# Aronszajn's intermediate Hamiltonians, which keep a few squares of a positive perturbation: 4 electrons in 4 orbitals of the benzenium ion with its C5–H11 bond stretched to 1.45 Å

The benzenium ion (C₆H₇⁺, SMILES C1=C[CH+]C=CC1, with its heavy atoms numbered from the left), with its C5–H11 bond stretched from 1.08 to 1.45 Å. Bond lengths in Å: C3–C4 1.40; C4–C5 1.37. We keep 4 electrons in 4 localized RHF/6-31G orbitals, and freeze the other 38. Filled in the mean field: 1 = σ(C5–H11), 2 = π(C3–C4–C5). Empty: 3 = σ*(C5–H11), 4 = π*(C4–C5). The exchange integrals (pq|pq) listed below are rounded up, to keep the repulsion positive.

H = Σ h_pq E_pq + ½ Σ (pq|rs) (E_pq E_rs − δ_qr E_ps), where E_pq = a†_p↑ a_q↑ + a†_p↓ a_q↓. It is defined by these rounded integrals, in units of 5 millihartree, with h_pq = h_qp and (pq|rs) = (qp|rs) = (rs|pq). Any others are zero.
h11 = −386, h22 = −318, h33 = −280, h44 = −288, h13 = −29, h24 = 27
(11|11) = 118, (11|22) = 59, (11|33) = 114, (11|44) = 80, (22|22) = 82, (22|33) = 57, (22|44) = 81, (33|33) = 119, (33|44) = 78, (44|44) = 99
(12|12) = 2, (13|13) = 33, (14|14) = 6, (23|23) = 2, (24|24) = 22, (34|34) = 4
(11|13) = 4, (11|24) = −18, (22|13) = 13, (22|24) = 6, (33|13) = −3, (33|24) = −18, (44|13) = 22, (44|24) = −10
(12|14) = −3, (12|23) = 1, (12|34) = −2, (13|24) = −8, (14|23) = −2, (14|34) = 4, (23|34) = −2

Proved bounds are rounded outwards, and the gaps between them come from the printed numbers. Means, estimates and other approximate numbers below are rounded one at a time, so a list of them can miss its exact total in the last digit, and one that shows as zero may just be small.

Let E be the lowest energy of 4 electrons in a singlet. The plan is to write H = B + V, where B's spectrum is known and V is positive, and then to keep just enough of V. We use the whole space to decide what to keep. But the proof needs V's action on only a few states, so it also works when there are infinitely many, provided that B has only finitely many levels, and no continuum, below E. Write n1 = E_11, T12 = E_12 + E_21 and so on.

## A trial state

H is small enough to diagonalize numerically, so we use the ground state and its energy to choose a short trial state, allowing up to nine configurations and 30 determinants in all. For an upper bound, mix these configurations, where |2↑0↓⟩ means a†_1↑ a†_1↓ a†_2↑ a†_4↓ acting on the vacuum, and so on:
φ1 = |2200⟩
φ2 = |0220⟩
φ3 = |2002⟩
φ4 = |↑↑↓↓⟩ + |↑↓↑↓⟩ − 2|↑↓↓↑⟩ − 2|↓↑↑↓⟩ + |↓↑↓↑⟩ + |↓↓↑↑⟩
φ5 = |0022⟩
φ6 = |2↑0↓⟩ − |2↓0↑⟩
φ7 = |0202⟩
φ8 = |↑0↓2⟩ − |↓0↑2⟩
The determinant |2200⟩ has the energy −2·386 − 2·318 + 118 + 82 + 4·59 − 2·2 = −976. By the Slater–Condon rules, the lower triangle of ⟨φi|H + 976|φj⟩ is
φ1: 0
φ2: 33, 205
φ3: 22, 0, 153
φ4: 48, 36, 36, 2346
φ5: 0, 22, 33, 48, 362
φ6: 0, 0, −32, −54, 0, 178
φ7: 6, 4, 2, −12, 2, 6, 225
φ8: 0, 0, 30, 102, 16, −28, 2, 572
Take ψ = 200 φ1 − 31 φ2 − 29 φ3 − 3 φ4 + 5 φ5 − 5 φ6 − 4 φ7 + 2 φ8. Then ⟨ψ|H + 976|ψ⟩ = −383718 and ⟨ψ|ψ⟩ = 42009, so E ≤ −976 − 383718/42009 ≤ −985.13.

## Choosing the solvable part

Taking V to be the whole repulsion would leave a lowest energy of about −1455, which is far too low. So put only the repulsion of the density's fluctuation into V. That is ½ Σ (pq|rs) δE_pq δE_rs, with each δE measured from its mean in φ1, and an exact Cholesky factorization shows that it is a sum of squares. What it leaves of H is
−636 − 111.5 n1 − 90 n2 − 17 n3 − 31.5 n4 + 2 T13 + 7.5 T24
Squaring a_p ± a_q and its adjoint bounds each ±T_pq by n_p + n_q, by 4 − n_p − n_q, and so by 2. Use the first if φ1 has fewer than two electrons in p and q, the second if it has more, and otherwise 2. Putting those squares into V too leaves
B = −655 − 111.5 n1 − 90 n2 − 17 n3 − 31.5 n4

From here on, measure energies from −976, so that the upper bound from ψ is −9.13. With the occupations written in a row, the lowest of B's 20 singlet levels are
−82 for 2200, −23.5 for 2101, −9 for 2110, −2 for 1201, 12.5 for 1210
Each square that we keep will have rank one, so adding it to B can lift only one level past a given energy. So a tight bound needs a square for each level of B below E. If no level lies between E and the energy of ψ, that is two squares.

## Keeping one square

Since V = H − B is positive, the Cauchy–Schwarz inequality gives V ≥ V|ψ⟩⟨ψ|V/⟨ψ|V|ψ⟩. More generally, for several states u,
V ≥ Σ V|u_j⟩ (S⁻¹)_jk ⟨u_k|V, with S_jk = ⟨u_j|V|u_k⟩,
because the difference is (1 − R)† V (1 − R), for R = Σ |u_j⟩ (S⁻¹)_jk ⟨u_k|V. Call B plus the right-hand side H′. It acts on each u just as H does, so it is best to start with a good trial state.
For the normalized ψ, V has a mean of about 65.5, and Vψ has a length of about 73.9, with 93% of its weight on 2200 and 5.5% on 0220, leaving out any smaller parts.

The lowest levels of H′ are now about −23.51, −9.43 and −9.00. In its lowest state, the part of V that has been left out has a mean of about 112.61.

## The second square

Let w be the lowest state of H′, normalized, and V′ the part of V that is left out. Adding a state χ to the u raises the energy of w by ⟨χ|V′|w⟩²/⟨χ|V′|χ⟩, but the lowest level can't rise past the present second one. For each new square, we evaluate that formula for every configuration of up to six determinants that the u don't already span. The leading candidates are those in the top three, either by that formula or by their weight in w. Here are the leading candidates out of 20 configurations, with computed values.

|2200⟩: weight 0.001 in w, raises its energy by 0.05, new lowest level −23.49
|2↑0↓⟩ − |2↓0↑⟩: weight 0.999 in w, raises its energy by 112.61, new lowest level −9.44
|2002⟩: weight 0.000 in w, raises its energy by 4.28, new lowest level −22.14
|0220⟩: weight 0.000 in w, raises its energy by 0.00, new lowest level −23.51
|0↑2↓⟩ − |0↓2↑⟩: weight 0.000 in w, raises its energy by 8.38, new lowest level −18.83

Take χ1 = |2↑0↓⟩ − |2↓0↑⟩. For the normalized χ1, V has a mean of about 112.5, and Vχ1 has a length of about 121.7, with 86% of its weight on 2101, 7.4% on 0121 and 3.5% on 2002, leaving out any smaller parts.

The lowest levels of H′ are now about −9.44, −9.00 and −2.00. In its lowest state, the part of V that has been left out has a mean of about 1.34.
The lowest level is now within about 12% of the upper bound, which is our rule for stopping.

## Proving the bound

Completing squares in two different orders shows that the number of levels of H′ below L is the number of levels of B below L, less the number of negative eigenvalues of the Weinstein–Aronszajn matrix
W_jk = S_jk + ⟨u_j|V (B − L)⁻¹ V|u_k⟩.
Take L = −9.44, which has two levels of B below it. With the states as written, and not normalized, the lower triangle of W is about
ψ: −462
χ1: −747, −1515
Gaussian elimination in exact arithmetic, on the unrounded matrix, gives pivots of about −462 and −307, of which two are negative. So H′ has no level below L, and E ≥ −976 − 9.44 = −985.44.

## Result

So −985.44 ≤ E ≤ −985.13 is proved for this Hamiltonian. The window is 0.31 wide (about 1.6 millihartree), against the 9.13 by which the upper bound lies below the mean-field determinant. Diagonalizing in floating point gives E ≈ −985.20, which isn't part of the proof.

# The same method for one C–N π bond and one lone pair of cyanogen

Cyanogen (C₂N₂, SMILES N#CC#N, with its heavy atoms numbered from the left). Bond lengths in Å: N1–C2 1.15. We keep 4 electrons in 5 localized RHF/6-31G* orbitals, and freeze the other 22. Filled in the mean field: 1 = sp(N1), 2 = π(N1–C2). Empty: 3 = π*(N1–C2), 4 = outer sp(N1), 5 = outer p(N1). Outer orbitals lie beyond the valence shells. The exchange integrals (pq|pq) listed below are rounded up, to keep the repulsion positive.

H = Σ h_pq E_pq + ½ Σ (pq|rs) (E_pq E_rs − δ_qr E_ps), where E_pq = a†_p↑ a_q↑ + a†_p↓ a_q↓. It is defined by these rounded integrals, in millihartree, with h_pq = h_qp and (pq|rs) = (qp|rs) = (rs|pq). Any others are zero.
h11 = −2363, h22 = −1988, h33 = −1603, h44 = −950, h55 = −889, h14 = 354, h23 = −319, h25 = 256, h35 = 173
(11|11) = 771, (11|22) = 475, (11|33) = 511, (11|44) = 625, (11|55) = 501, (22|22) = 527, (22|33) = 531, (22|44) = 406, (22|55) = 440, (33|33) = 562, (33|44) = 430, (33|55) = 447, (44|44) = 548, (44|55) = 445, (55|55) = 458
(12|12) = 38, (13|13) = 60, (14|14) = 135, (15|15) = 23, (23|23) = 153, (24|24) = 13, (25|25) = 63, (34|34) = 19, (35|35) = 71, (45|45) = 59
(11|14) = −192, (11|23) = 168, (11|25) = −89, (11|35) = −110, (22|14) = −85, (22|23) = 27, (22|25) = −85, (22|35) = −54, (33|14) = −107, (33|23) = 26, (33|25) = −103, (33|35) = −62, (44|14) = −129, (44|23) = 128, (44|25) = −61, (44|35) = −80, (55|14) = −85, (55|23) = 100, (55|25) = −57, (55|35) = −70
(12|13) = 44, (12|15) = −7, (12|24) = −8, (12|34) = −16, (12|45) = 38, (13|15) = −9, (13|24) = −13, (13|34) = −19, (13|45) = 49, (14|23) = −67, (14|25) = 58, (14|35) = 70, (15|24) = 16, (15|34) = 19, (15|45) = 4, (23|25) = −26, (23|35) = −79, (24|34) = 14, (24|45) = −1, (25|35) = 47, (34|45) = −8

Let E be the lowest energy of 4 electrons in a singlet.

## A trial state

H is small enough to diagonalize numerically, so we use the ground state and its energy to choose a short trial state, allowing up to nine configurations and 30 determinants in all. For an upper bound, mix these configurations, where |2↑00↓⟩ means a†_1↑ a†_1↓ a†_2↑ a†_5↓ acting on the vacuum, and so on:
φ1 = |22000⟩
φ2 = |20200⟩
φ3 = |02020⟩
φ4 = |↑↑↓↓0⟩ − 2|↑↓↑↓0⟩ + |↑↓↓↑0⟩ + |↓↑↑↓0⟩ − 2|↓↑↓↑0⟩ + |↓↓↑↑0⟩
φ5 = |↑↑0↓↓⟩ + |↑↓0↑↓⟩ − 2|↑↓0↓↑⟩ − 2|↓↑0↑↓⟩ + |↓↑0↓↑⟩ + |↓↓0↑↑⟩
φ6 = |02200⟩
φ7 = |20002⟩
φ8 = |00220⟩
φ9 = |2↑00↓⟩ − |2↓00↑⟩
The determinant |22000⟩ has the energy −2·2363 − 2·1988 + 771 + 527 + 4·475 − 2·38 = −5580. By the Slater–Condon rules, the lower triangle of ⟨φi|H + 5580|φj⟩ is
φ1: 0
φ2: 153, 905
φ3: 135, 0, 2377
φ4: −402, −306, −306, 21042
φ5: −348, 0, −120, 948, 28722
φ6: 60, 38, 19, 96, 0, 1305
φ7: 63, 71, 0, 0, −120, 0, 2263
φ8: 0, 135, 153, −402, 0, 13, 0, 3266
φ9: 0, −158, 0, 420, 0, 0, 56, 0, 2284
Take ψ = 500 φ1 − 78 φ2 − 27 φ3 + 8 φ4 + 6 φ5 − 20 φ6 − 11 φ7 + 5 φ8 − 6 φ9. Then ⟨ψ|H + 5580|ψ⟩ = −11668952 and ⟨ψ|ψ⟩ = 258631, so E ≤ −5580 − 11668952/258631 ≤ −5625.1.

## Choosing the solvable part

Taking V to be the whole repulsion would leave a lowest energy of about −9370, which is far too low. So put only the repulsion of the density's fluctuation into V. That is ½ Σ (pq|rs) δE_pq δE_rs, with each δE measured from its mean in φ1, and an exact Cholesky factorization shows that it is a sum of squares. What it leaves of H is
−4496 − 384.5 n1 − 381 n2 + 48.5 n3 + 725 n4 + 656 n5 − 28 T14 − 8 T23 + 22.5 T25 − 67.5 T35
Squaring a_p ± a_q and its adjoint bounds each ±T_pq by n_p + n_q, by 4 − n_p − n_q, and so by 2. Use the first if φ1 has fewer than two electrons in p and q, the second if it has more, and otherwise 2. Putting those squares into V too leaves
B = −4613 − 384.5 n1 − 381 n2 − 19 n3 + 725 n4 + 588.5 n5

From here on, measure energies from −5580, so that the upper bound from ψ is −45.1. With the occupations written in a row, the lowest of B's 50 singlet levels are
−564 for 22000, −202 for 21100, −198.5 for 12100, 160 for 20200, 163.5 for 11200, 167 for 02200
Each square that we keep will have rank one, so adding it to B can lift only one level past a given energy. So a tight bound needs a square for each level of B below E. If no level lies between E and the energy of ψ, that is three squares.

## Keeping one square

For the normalized ψ, V has a mean of about 485, and Vψ has a length of about 528, with 93% of its weight on 22000 and 2.8% on 02020, leaving out any smaller parts.

The lowest levels of H′ are now about −202.0, −198.5 and −46.9. In its lowest state, the part of V that has been left out has a mean of about 793.9.

## The second square

Here are the leading candidates out of 50 configurations, with computed values.

|22000⟩: weight 0.000 in w, raises its energy by 0.1, new lowest level −202.0
|2↑↓00⟩ − |2↓↑00⟩: weight 1.000 in w, raises its energy by 793.9, new lowest level −198.5
|2↑00↓⟩ − |2↓00↑⟩: weight 0.000 in w, raises its energy by 18.9, new lowest level −198.5
|20200⟩: weight 0.000 in w, raises its energy by 0.0, new lowest level −202.0
|0↑↓20⟩ − |0↓↑20⟩: weight 0.000 in w, raises its energy by 19.3, new lowest level −198.5

Take χ1 = |2↑↓00⟩ − |2↓↑00⟩. For the normalized χ1, V has a mean of about 794, and Vχ1 has a length of about 851, with 87% of its weight on 21100, 2.5% on 01120, 2.0% on 10210 and 1.9% on 21001, leaving out any smaller parts.

The lowest levels of H′ are now about −198.5, −46.9 and 162.0. In its lowest state, the part of V that has been left out has a mean of about 755.5.

## The third square

|22000⟩: weight 0.000 in w, raises its energy by 0.0, new lowest level −198.5
|2↑0↓0⟩ − |2↓0↑0⟩: weight 0.000 in w, raises its energy by 0.2, new lowest level −198.4
|↑2↓00⟩ − |↓2↑00⟩: weight 1.000 in w, raises its energy by 755.5, new lowest level −46.9
|↑↓200⟩ − |↓↑200⟩: weight 0.000 in w, raises its energy by 42.9, new lowest level −185.7
|020↑↓⟩ − |020↓↑⟩: weight 0.000 in w, raises its energy by 8.9, new lowest level −192.9

Take χ2 = |↑2↓00⟩ − |↓2↑00⟩. For the normalized χ2, V has a mean of about 756, and Vχ2 has a length of about 801, with 89% of its weight on 12100 and 5.4% on 11200, leaving out any smaller parts.

The lowest levels of H′ are now about −46.9, 127.4 and 162.0. In its lowest state, the part of V that has been left out has a mean of about 1.5.
The lowest level is now within about 12% of the upper bound, which is our rule for stopping.

## Proving the bound

Take L = −47, which has three levels of B below it. With the states as written, and not normalized, the lower triangle of W is about
ψ: −27053
χ1: 6899, −6314
χ2: 0, 0, −5634
Gaussian elimination in exact arithmetic, on the unrounded matrix, gives pivots of about −27053, −4555 and −5634, of which three are negative. So H′ has no level below L, and E ≥ −5580 − 47 = −5627.

## Result

So −5627.0 ≤ E ≤ −5625.1 is proved for this Hamiltonian. The window is 1.9 millihartree wide, against the 45.1 by which the upper bound lies below the mean-field determinant. Diagonalizing in floating point gives E ≈ −5626.1, which isn't part of the proof.

# The same method for 3 electrons in 4 orbitals of H₂B···H···CH₃ with H1 1.21 Å from B and 1.78 Å from C

The reacting complex H₂B···H···CH₃, with H1 1.21 Å from B and 1.78 Å from C, in a straight line. We keep 3 electrons in 4 localized ROHF/cc-pVDZ orbitals of the doublet, and freeze the other 14. Filled in the mean field: 1 = σ(H1–B). Half filled: 2 = sp(C). Empty: 3 = p(B), 4 = σ*(H1–B). The exchange integrals (pq|pq) listed below are rounded up, to keep the repulsion positive.

H = Σ h_pq E_pq + ½ Σ (pq|rs) (E_pq E_rs − δ_qr E_ps), where E_pq = a†_p↑ a_q↑ + a†_p↓ a_q↓. It is defined by these rounded integrals, in units of 10 millihartree, with h_pq = h_qp and (pq|rs) = (qp|rs) = (rs|pq). Any others are zero.
h11 = −150, h22 = −100, h33 = −84, h44 = −63, h14 = −14, h24 = −5
(11|11) = 61, (11|22) = 33, (11|33) = 39, (11|44) = 58, (22|22) = 55, (22|33) = 21, (22|44) = 33, (33|33) = 48, (33|44) = 40, (44|44) = 58
(12|12) = 5, (13|13) = 4, (14|14) = 14, (23|23) = 1, (24|24) = 4, (34|34) = 3
(11|12) = −6, (11|14) = 8, (11|24) = 3, (22|12) = 7, (22|14) = 4, (22|24) = −7, (33|12) = −6, (33|14) = −6, (33|24) = 5, (44|12) = −5, (44|14) = 8, (44|24) = 3
(12|14) = 2, (12|24) = −3, (13|23) = −1, (13|34) = −2, (14|24) = −2, (23|34) = 1

Let E be the lowest energy of 3 electrons in a doublet.

## A trial state

H is small enough to diagonalize numerically, so we use the ground state and its energy to choose a short trial state, allowing up to nine configurations and 30 determinants in all. For an upper bound, mix these configurations, where |2↑00⟩ means a†_1↑ a†_1↓ a†_2↑ acting on the vacuum, and so on:
φ1 = |2↑00⟩
φ2 = |0↑02⟩
φ3 = |↑↑0↓⟩ − 2|↑↓0↑⟩ + |↓↑0↑⟩
φ4 = |0↑20⟩
φ5 = |020↑⟩
φ6 = |↑002⟩
φ7 = |200↑⟩
φ8 = |↑020⟩
The determinant |2↑00⟩ has the energy −2·150 − 100 + 61 + 2·33 − 5 = −278. By the Slater–Condon rules, the lower triangle of ⟨φi|H + 278|φj⟩ is
φ1: 0
φ2: 14, 172
φ3: 9, −9, 477
φ4: 4, 3, 0, 99
φ5: −2, 9, −12, −1, 132
φ6: 2, −8, 3, 0, 3, 162
φ7: −1, −2, 33, 0, 5, −2, 78
φ8: 1, 0, 3, −11, 0, 3, 2, 82
Take ψ = 50 φ1 − 4 φ2 − φ3 − 2 φ4 + φ5 − φ6 + φ7 − φ8. Then ⟨ψ|H + 278|ψ⟩ = −4025 and ⟨ψ|ψ⟩ = 2530, so E ≤ −278 − 4025/2530 ≤ −279.59.

## Choosing the solvable part

Taking V to be the whole repulsion would leave a lowest energy of about −405, which is far too low. So put only the repulsion of the density's fluctuation into V. That is ½ Σ (pq|rs) δE_pq δE_rs, with each δE measured from its mean in φ1, and an exact Cholesky factorization shows that it is a sum of squares. What it leaves of H is
−215.5 − 37 n1 − 11.5 n2 − 13 n3 + 46.5 n4 − 4 T12 + 0.5 T14 − 5.5 T24
Squaring a_p ± a_q and its adjoint bounds each ±T_pq by n_p + n_q, by 4 − n_p − n_q, and so by 2. Use the first if φ1 has fewer than two electrons in p and q, the second if it has more, and otherwise 2. Putting those squares into V too leaves
B = −232.5 − 33 n1 − 13 n2 − 13 n3 + 41 n4

From here on, measure energies from −278, so that the upper bound from ψ is −1.59. With the occupations written in a row, the lowest of B's 20 doublet levels are
−33.5 for 2100, −33.5 for 2010, −13.5 for 1200, −13.5 for 1110 (two states), −13.5 for 1020, 6.5 for 0210, 6.5 for 0120, 20.5 for 2001
Each square that we keep will have rank one, so adding it to B can lift only one level past a given energy. So a tight bound needs a square for each level of B below E. If no level lies between E and the energy of ψ, that is six squares.

## Keeping one square

For the normalized ψ, V has a mean of about 30.6, and Vψ has a length of about 33.3, with 91% of its weight on 2100 and 8.5% on 0102, leaving out any smaller parts.

The lowest levels of H′ are now about −33.50, −13.54 and −13.50. In its lowest state, the part of V that has been left out has a mean of about 62.50.

## The second square

Here are the leading candidates out of 20 configurations, with computed values.

|2↑00⟩: weight 0.000 in w, raises its energy by 0.00, new lowest level −33.50
|20↑0⟩: weight 1.000 in w, raises its energy by 62.50, new lowest level −15.33
|200↑⟩: weight 0.000 in w, raises its energy by 0.00, new lowest level −33.50
|↑↓↑0⟩ − |↓↑↑0⟩: weight 0.000 in w, raises its energy by 4.99, new lowest level −32.22
2|↑0↑↓⟩ − |↑0↓↑⟩ − |↓0↑↑⟩: weight 0.000 in w, raises its energy by 2.63, new lowest level −32.30

Take χ1 = |20↑0⟩. For the normalized χ1, V has a mean of about 62.5, and Vχ1 has a length of about 68.2, with 84% of its weight on 2010, 5.7% on 1110, 5.3% on 1011 and 4.2% on 0012, leaving out any smaller parts.

The lowest levels of H′ are now about −15.33, −13.54 and −13.50. In its lowest state, the part of V that has been left out has a mean of about 42.12.

## The third square

|↑↓↑0⟩ − |↓↑↑0⟩: weight 0.864 in w, raises its energy by 41.74, new lowest level −13.54
2|↑↑↓0⟩ − |↑↓↑0⟩ − |↓↑↑0⟩: weight 0.005 in w, raises its energy by 0.01, new lowest level −15.33
2|↑0↑↓⟩ − |↑0↓↑⟩ − |↓0↑↑⟩: weight 0.001 in w, raises its energy by 0.11, new lowest level −15.28
|0↑↓↑⟩ − |0↓↑↑⟩: weight 0.000 in w, raises its energy by 0.92, new lowest level −15.03
2|0↑↑↓⟩ − |0↑↓↑⟩ − |0↓↑↑⟩: weight 0.000 in w, raises its energy by 3.12, new lowest level −14.44

Take χ2 = |↑↓↑0⟩ − |↓↑↑0⟩. For the normalized χ2, V has a mean of about 53.0, and Vχ2 has a length of about 58.7, with 82% of its weight on 1110, 9.5% on 0111 and 7.7% on 2010, leaving out any smaller parts.

The lowest levels of H′ are now about −13.54, −13.54 and −13.50. In its lowest state, the part of V that has been left out has a mean of about 47.43.

## The fourth square

2|↑↑↓0⟩ − |↑↓↑0⟩ − |↓↑↑0⟩: weight 0.992 in w, raises its energy by 47.43, new lowest level −13.54
2|↑0↑↓⟩ − |↑0↓↑⟩ − |↓0↑↑⟩: weight 0.000 in w, raises its energy by 0.04, new lowest level −13.54
|02↑0⟩: weight 0.000 in w, raises its energy by 0.01, new lowest level −13.54
|0↑↓↑⟩ − |0↓↑↑⟩: weight 0.000 in w, raises its energy by 2.21, new lowest level −13.54
2|0↑↑↓⟩ − |0↑↓↑⟩ − |0↓↑↑⟩: weight 0.000 in w, raises its energy by 0.93, new lowest level −13.54

Take χ3 = 2|↑↑↓0⟩ − |↑↓↑0⟩ − |↓↑↑0⟩. For the normalized χ3, V has a mean of about 48.0, and Vχ3 has a length of about 50.2, with 92% of its weight on 1110 and 7.9% on 0111, leaving out any smaller parts.

The lowest levels of H′ are now about −13.54, −13.50 and −1.57. In its lowest state, the part of V that has been left out has a mean of about 74.38.

## The fifth square

|2↑00⟩: weight 0.005 in w, raises its energy by 1.00, new lowest level −13.53
|↑200⟩: weight 0.572 in w, raises its energy by 33.87, new lowest level −13.52
|↑020⟩: weight 0.423 in w, raises its energy by 41.50, new lowest level −13.52
|002↑⟩: weight 0.000 in w, raises its energy by 2.20, new lowest level −13.52

Take χ4 = |↑020⟩. For the normalized χ4, V has a mean of about 95.5, and Vχ4 has a length of about 99.2, with 93% of its weight on 1020 and 5.9% on 0021, leaving out any smaller parts.

The lowest levels of H′ are now about −13.52, −1.58 and 4.19. In its lowest state, the part of V that has been left out has a mean of about 57.29.

## The sixth square

|2↑00⟩: weight 0.003 in w, raises its energy by 0.19, new lowest level −13.45
|↑200⟩: weight 0.997 in w, raises its energy by 57.29, new lowest level −1.62
|↑↓0↑⟩ − |↓↑0↑⟩: weight 0.000 in w, raises its energy by 1.87, new lowest level −12.59
2|↑↑0↓⟩ − |↑↓0↑⟩ − |↓↑0↑⟩: weight 0.000 in w, raises its energy by 2.30, new lowest level −12.39
|0↑02⟩: weight 0.000 in w, raises its energy by 0.10, new lowest level −13.46

Take χ5 = |↑200⟩. For the normalized χ5, V has a mean of about 57.5, and Vχ5 has a length of about 59.6, with 93% of its weight on 1200 and 5.8% on 1101, leaving out any smaller parts.

The lowest levels of H′ are now about −1.62, 4.19 and 6.16. In its lowest state, the part of V that has been left out has a mean of about 0.03.
The lowest level is now within about 12% of the upper bound, which is our rule for stopping.

## Proving the bound

Take L = −1.62, which has six levels of B below it. With the states as written, and not normalized, the lower triangle of W is about
ψ: −130.6
χ1: 0, −71.64
χ2: 0, 122.1, −371.9
χ3: 0, −7.334, −63.80, −858.6
χ4: 125.2, 0, 0, 0, −647.8
χ5: 150.5, 0, 0, 0, −13.28, −215.2
Gaussian elimination in exact arithmetic, on the unrounded matrix, gives pivots of about −131, −72, −164, −822, −528 and −9.2, of which six are negative. So H′ has no level below L, and E ≥ −278 − 1.62 = −279.62.

## Result

So −279.62 ≤ E ≤ −279.59 is proved for this Hamiltonian. The window is 0.03 wide (about 0.30 millihartree), against the 1.59 by which the upper bound lies below the mean-field determinant. Diagonalizing in floating point gives E ≈ −279.61, which isn't part of the proof.